Magnetization curves of an Ising model on the stuffed honeycomb lattice, with J₁, J₁′, J₂′ and J₃

The infinite stuffed honeycomb lattice consists of the integer points (x, y), of type A where x − y is divisible by 3 and B elsewhere, with metric R² = x² + xy + y². Each site has a spin σ = ±1, and H = Σ J σᵢσⱼ, counting each pair once, with couplings labelled by symmetry class.

class | R² | example | pairs per site
1 | 1 | (0,0) to (1,0), A–B | 2
1′ | 1 | (1,0) to (0,1), B–B | 1
2′ | 3 | (0,0) to (1,1), A–A | 1
3 | 4 | (0,0) to (2,0), A–B | 2

Bound the least energy per site E₀ at each magnetization M from 0 to 1, for (J₁, J₁′, J₂′, J₃) = (10, −5, 7, 1), (5, 5, −2, 3), (10, 9, −3, −11) and (8, −4, 5, −6).

With spatial averages M = ⟨σ⟩ and C = ⟨σᵢσⱼ⟩, the energy per site is E = 2J₁C₁ + J₁′C₁′ + J₂′C₂′ + 2J₃C₃. An inequality that holds in every state of a small cluster can be averaged over all the cluster's symmetry images. That makes it a linear constraint on these moments in any configuration, periodic or not. Below, a, b, c, … are the values on a cluster's sites, in order, and brackets give the classes of their pairs. Coexisting domains of two structures attain the chord between their points (M, E). Kanamori's method proves a chord to be E₀ by writing E minus the chord as a sum of nonnegative terms. Overall M = (M_A + 2M_B)/3.

For (10, −5, 7, 1), E = 20C₁ − 5C₁′ + 7C₂′ + 2C₃. A search of periodic cells suggests these structures, with moments (M_A, M_B, C₁, C₁′, C₂′, C₃):
I: σ = +1 on type A and σ = −1 on type B; (1, −1, −1, 1, 1, −1); M = −1/3, E = −20
II: σ = −1 on type A and σ = +1 on type B; (−1, 1, −1, 1, 1, −1); M = 1/3, E = −20
III: σ = −1 only at (0,0), (2,2), with periods (3,0), (0,3) (9-site √3×√3 cell); (−1/3, 1, −1/3, 1, −1/3, −1/3); M = 5/9, E = −44/3
IV: σ = −1 only at (0,0), with periods (3,0), (0,3) (9-site √3×√3 cell); (1/3, 1, 1/3, 1, −1/3, 1/3); M = 7/9, E = 0
V: σ = +1 everywhere; (1, 1, 1, 1, 1, 1); M = 1, E = 24

On the straight row a (0,0), b (1,0), c (2,0) [types ABB; ab in class 1; bc in 1′; ac in 3], ⟨(a+b−c)²⟩ = 3 + 2C₁ − 2C₁′ − 2C₃ ≥ 1, as the sum is odd, so L₁ = 1 + C₁ − C₁′ − C₃ ≥ 0.
On the right triangle a (0,0), b (2,0), c (1,1) [types ABA; bc in 1; ac in 2′; ab in 3], (a+b+c)² ≥ 1 gives L₂ = 1 + C₁ + C₂′ + C₃ ≥ 0.
Chord I–II is exact, as E + 20 = 5L₁ + 7L₂ + 8(1 + C₁) ≥ 0.
On (0,0), (1,0) [types AB; in class 1], L₃ = ⟨(1−a)(1−b)⟩ = 1 − M_A − M_B + C₁ ≥ 0.
Chord II–III is exact, as E − (24M − 28) = 5L₁ + 7L₂ + 8L₃ + 8(1 − M_B) ≥ 0.
On (0,0), (2,0) [types AB; in class 3], L₄ = ⟨(1−a)(1−b)⟩ = 1 − M_A − M_B + C₃ ≥ 0.
On (2,−1), (0,0), (1,1) [types AAA; all pairs in class 2′], (a+b+c)² ≥ 1 gives L₅ = 1 + 3C₂′ ≥ 0.
Chord III–IV is exact, as E − (66M − 154/3) = 20L₃ + 2L₄ + (7/3)L₅ + 22(1 − M_B) + 5(1 − C₁′) ≥ 0.
On (0,0), (1,1) [types AA; in class 2′], L₆ = ⟨(1−a)(1−b)⟩ = 1 − 2M_A + C₂′ ≥ 0.
Chord IV–V is exact, as E − (108M − 84) = 20L₃ + 2L₄ + 7L₆ + 50(1 − M_B) + 5(1 − C₁′) ≥ 0.

So in a field, with energy E − hM, M = 1/3 for 0 < h < 24, M = 5/9 for 24 < h < 66, M = 7/9 for 66 < h < 108 and M = 1 for h > 108. A linear program at fixed M also bounds E₀, starting from the range that the one-site moments leave each term alone (Fréchet's inequalities). The table gives its bound at the M of II, III and IV as larger clusters are admitted, and the worst gap there, relative to the 68/3 by which II beats a random arrangement with the same M, which has E = 8/3.

M | 1/3 | 5/9 | 7/9 | gap
each term alone (Fréchet) | −23 | −47/3 | 0 | 13%
plus L on ≤ 3 sites | −20 | −44/3 | 0 | 0

For (5, 5, −2, 3), E = 10C₁ + 5C₁′ − 2C₂′ + 6C₃. The candidates are:
I: M = −1/3, E = −13
II: M = 1/3, E = −13
V: M = 1, E = 19

On the sites of L₁, (a+b+c)² ≥ 1 gives L₇ = 1 + C₁ + C₁′ + C₃ ≥ 0.
Chord I–II is exact, as E + 13 = 5L₇ + 5(1 + C₁) + 2(1 − C₂′) + (1 + C₃) ≥ 0.
On (1,0), (0,1) [types BB; in class 1′], L₈ = ⟨(1−a)(1−b)⟩ = 1 − 2M_B + C₁′ ≥ 0.
Chord II–V is exact, as E − (48M − 29) = 10L₃ + 6L₄ + 5L₈ + 6(1 − M_B) + 2(1 − C₂′) ≥ 0.
So M = 1/3 for 0 < h < 48 and M = 1 for h > 48.

For (10, 9, −3, −11), E = 20C₁ + 9C₁′ − 3C₂′ − 22C₃. The candidates are:
VI: σ = −1 only where x + y ≡ 0 mod 2 (6-site cell); (0, 0, −1/3, −1/3, −1/3, 1); M = 0, E = −92/3
VII: σ = −1 only at (0,0), (2,0), (0,2), with periods (2,2), (−2,4) (12-site 2×2 cell); (1/2, 1/2, 0, 0, 0, 1); M = 1/2, E = −22
V: M = 1, E = 4

On the sites of L₄, L₉ = ⟨(1+a)(1−b)⟩ = 1 + M_A − M_B − C₃ ≥ 0.
On the sites of L₁, (b+c−a)² ≥ 1 gives L₁₀ = 1 − C₁ + C₁′ − C₃ ≥ 0.
On the sites of L₂, (b+c−a)² ≥ 1 gives L₁₁ = 1 + C₁ − C₂′ − C₃ ≥ 0.
On the rhombus a (0,0), b (1,0), c (0,1), d (1,1) [types ABBA; ab, ac, bd, cd in 1; bc in 1′; ad in 2′], ⟨(a+b+c+d−1)²⟩ = 5 − 4M_A − 4M_B + 8C₁ + 2C₁′ + 2C₂′ ≥ 1, so L₁₂ = 2 − 2M_A − 2M_B + 4C₁ + C₁′ + C₂′ ≥ 0.
Chord VI–VII is exact, as E − ((52/3)M − 92/3) = (26/9)L₉ + (14/3)L₁₀ + (22/3)L₁₁ + (13/3)L₁₂ + (64/9)(1 − C₃) ≥ 0.
Chord VII–V is exact, as E − (52M − 48) = (50/3)L₃ + (1/3)L₆ + 9L₈ + (10/3)L₁₁ + (56/3)(1 − C₃) ≥ 0.
So M = 0 for 0 < h < 52/3, M = 1/2 for 52/3 < h < 52 and M = 1 for h > 52. At M = 0 the linear program's bound, with Fréchet's inequalities always kept, drops from −92/3 to −172/5 without L₁₀, −212/5 without L₁₁ and −36 without L₁₂. No other single L matters there.

For (8, −4, 5, −6), E = 16C₁ − 4C₁′ + 5C₂′ − 12C₃. The candidates are:
VI: M = 0, E = −53/3
VII: M = 1/2, E = −12
IV: M = 7/9, E = −13/3
V: M = 1, E = 5

On the centred triangle a (2,−1), b (0,0), c (1,0), d (1,1) [types AABA; ac, bc, cd in 1; ab, ad, bd in 2′], ⟨(a+b+c+d−1)²⟩ = 5 − 6M_A − 2M_B + 6C₁ + 6C₂′ ≥ 1, so L₁₃ = 2 − 3M_A − M_B + 3C₁ + 3C₂′ ≥ 0.
Chord VI–VII is exact, as E − ((34/3)M − 53/3) = (37/9)L₁ + (83/18)L₉ + (59/18)L₁₁ + (1/9)L₁₂ + (49/18)L₁₃ ≥ 0.
Chord VII–IV is exact, as E − ((138/5)M − 129/5) = 12L₁ + (8/5)L₃ + (13/5)L₆ + 8L₈ + (4/5)L₁₃ ≥ 0.
Chord IV–V is exact, as E − (42M − 37) = 12L₁ + 4L₃ + 5L₆ + 8L₈ + 8(1 − M_B) ≥ 0.
So M = 0 for 0 < h < 34/3, M = 1/2 for 34/3 < h < 138/5, M = 7/9 for 138/5 < h < 42 and M = 1 for h > 42. At M = 0 the linear program's bound drops from −53/3 to −23 without L₁ and −89/5 without L₁₂. No other single L matters there.

The searches whose results were kept took 0.01 s, with candidate clusters and inequalities already listed.